The hyperfine ground state of a vacancy with 24 nuclei

A spin 1/2, S₁, has H = Σ A S₁·I (model values, MHz) with 3 × ¹⁴N (I = 1, A = 50), 3 × ¹⁴N (I = 1, A = 6), 6 × ¹⁴N (I = 1, A = 5), 6 × ¹¹B (I = 3/2, A = 4), 3 × ¹¹B (I = 3/2, A = 1) and 3 × ¹⁴N (I = 1, A = −2). Bound the lowest energy E₀.

Bounds are rounded outwards (lower ones down, upper ones up), term by term in the sums for δ and for the coupled state. Errors come from the printed bounds.

E₀ is at least the sum of the minima of H's parts, and for spins a ≤ b a dot product lies between −a(b+1) and ab. Nucleus by nucleus, E₀ ≥ −3×50×(1/2)×(1 + 1) − 3×6×(1/2)×(1 + 1) − 6×5×(1/2)×(1 + 1) − 6×4×(1/2)×(3/2 + 1) − 3×1×(1/2)×(3/2 + 1) − 3×2×(1/2)×1 = −234.75.

Call the groups' total spins S₂ to S₇. A star of bonds has no sign problem, so by Perron–Frobenius the ground state has each at its largest size, K = 3×1 = 3 for S₂, 3×1 = 3 for S₃, 6×1 = 6 for S₄, 6×3/2 = 9 for S₅, 3×3/2 = 9/2 for S₆ and 3×1 = 3 for S₇. Lieb–Mattis gives its total spin, S = |3 + 3 + 6 + 9 + 9/2 − 3 − 1/2| = 22. The collinear state gives E₀ ≤ −(1/2)×(50×3 + 6×3 + 5×6 + 4×9 + 1×9/2 + 2×3) = −122.25, and group by group E₀ ≥ −50×(1/2)×(3 + 1) − 6×(1/2)×(3 + 1) − 5×(1/2)×(6 + 1) − 4×(1/2)×(9 + 1) − 1×(1/2)×(9/2 + 1) − 2×(1/2)×3 = −155.25.

Slice the couplings into nested layers, each with one coupling to a sum of spins S(…):
  44 S₁·S₂ ≥ −44×(1/2)×(3 + 1) = −88
  S₁·S(2,3) ≥ −1×(1/2)×(6 + 1) = −3.5
  S₁·S(2,3,4) ≥ −1×(1/2)×(12 + 1) = −6.5
  3 S₁·S(2,3,4,5) ≥ −3×(1/2)×(21 + 1) = −33
  S₁·S(2…6) ≥ −1×(1/2)×(51/2 + 1) = −13.25
  −2 S₁·S₇ ≥ −2×(1/2)×3 = −3
So E₀ ≥ −147.25.

The negative couplings give at least −3, and the positive ones can be treated better. For spin 1/2 and A > 0 the ground state has every group up and the central spin down, mixed with single flip-flops. Its energy is −ΣAK/2 − δ, where the secular equation reads δ = Σ A²K/(2ΣAK + 2δ − A). Here 2ΣAK = 477 and A²K = 50²×3 = 7500, 6²×3 = 108, 5²×6 = 150, 4²×9 = 144, 1²×9/2 = 4.5. The right side falls with δ, so upper and lower bounds alternate, starting from half the largest A:
  δ ≤ 25 gives δ ≥ 7500/477 + 108/521 + 150/522 + 144/523 + 4.5/526 ≥ 15.72 + 0.2 + 0.28 + 0.27 + 0.008 = 16.478
  δ ≥ 16.478 gives δ ≤ 7500/459.956 + 108/503.956 + 150/504.956 + 144/505.956 + 4.5/508.956 ≤ 16.31 + 0.22 + 0.3 + 0.29 + 0.009 = 17.129
  δ ≤ 17.129 gives δ ≥ 7500/461.258 + 108/505.258 + 150/506.258 + 144/507.258 + 4.5/510.258 ≥ 16.259 + 0.213 + 0.296 + 0.283 + 0.008 = 17.059
  δ ≥ 17.059 gives δ ≤ 7500/461.118 + 108/505.118 + 150/506.118 + 144/507.118 + 4.5/510.118 ≤ 16.265 + 0.214 + 0.297 + 0.284 + 0.009 = 17.069
So E₀ ≥ −3 − (477/4 + 17.069) = −139.319.

From above, couple spins of sizes a and b to c (a ⊗ b → c), step by step. In a coupled state Sᵢ acts as gᵢS(X) (projection theorem), with g = 1 at first. Joining X to Y adds the energy G times the product S(X)·S(Y), where G = Σ A gᵢgⱼ over the bonds between them:
  Align S(3,4,5) to 18: g = 1/6 for spin 3, 1/3 for spin 6 and 1/2 for spin 9.
  S₁ with S₂, 1/2 ⊗ 3 → 5/2: product (8.75 − 0.75 − 12)/2 = −2, G = 50, energy −100; g scales by (0.75 − 2)/8.75 = −1/7 and 8/7.
  S(1,2) with S(3,4,5), 5/2 ⊗ 18 → 41/2: product (440.75 − 8.75 − 342)/2 = 45, G = 6×(−1/7)×(1/6) + 5×(−1/7)×(1/3) + 4×(−1/7)×(1/2) = −2/3, energy −30; g scales by (8.75 + 45)/440.75 = 5/41 and 36/41.
  S(1…5) with S₇, 41/2 ⊗ 3 → 35/2: product (323.75 − 440.75 − 12)/2 = −64.5, G = −2×(−5/287) = 10/287, energy −645/287; g scales by (440.75 − 64.5)/323.75 = 43/37 and −6/37.
  S(1…5,7) with S₆, 35/2 ⊗ 9/2 → 22: product (506 − 323.75 − 24.75)/2 = 78.75, G = 1×(−215/10619) < −0.02024, energy < −1.593.
So E₀ ≤ −100 − 30 − 645/287 − 1.593 < −133.84, with S = 22.

Diagonalizing 1251 states certifies −139.05 ≤ E₀ ≤ −139.04 MHz. Measured from the upper end, and relative to the 16.79 that it gains below the collinear state, the errors are 570% for nuclei, 96.5% for groups, 49% for layers, 1.7% for δ and 31% for the coupled state. At total Sᶻ = 22, ⟨Sᶻ⟩ ≈ −0.430 for S₁, 2.907 for S₂, 2.979 for S₃, 5.962 for S₄, 8.950 for S₅, 4.493 for S₆ and −2.861 for S₇.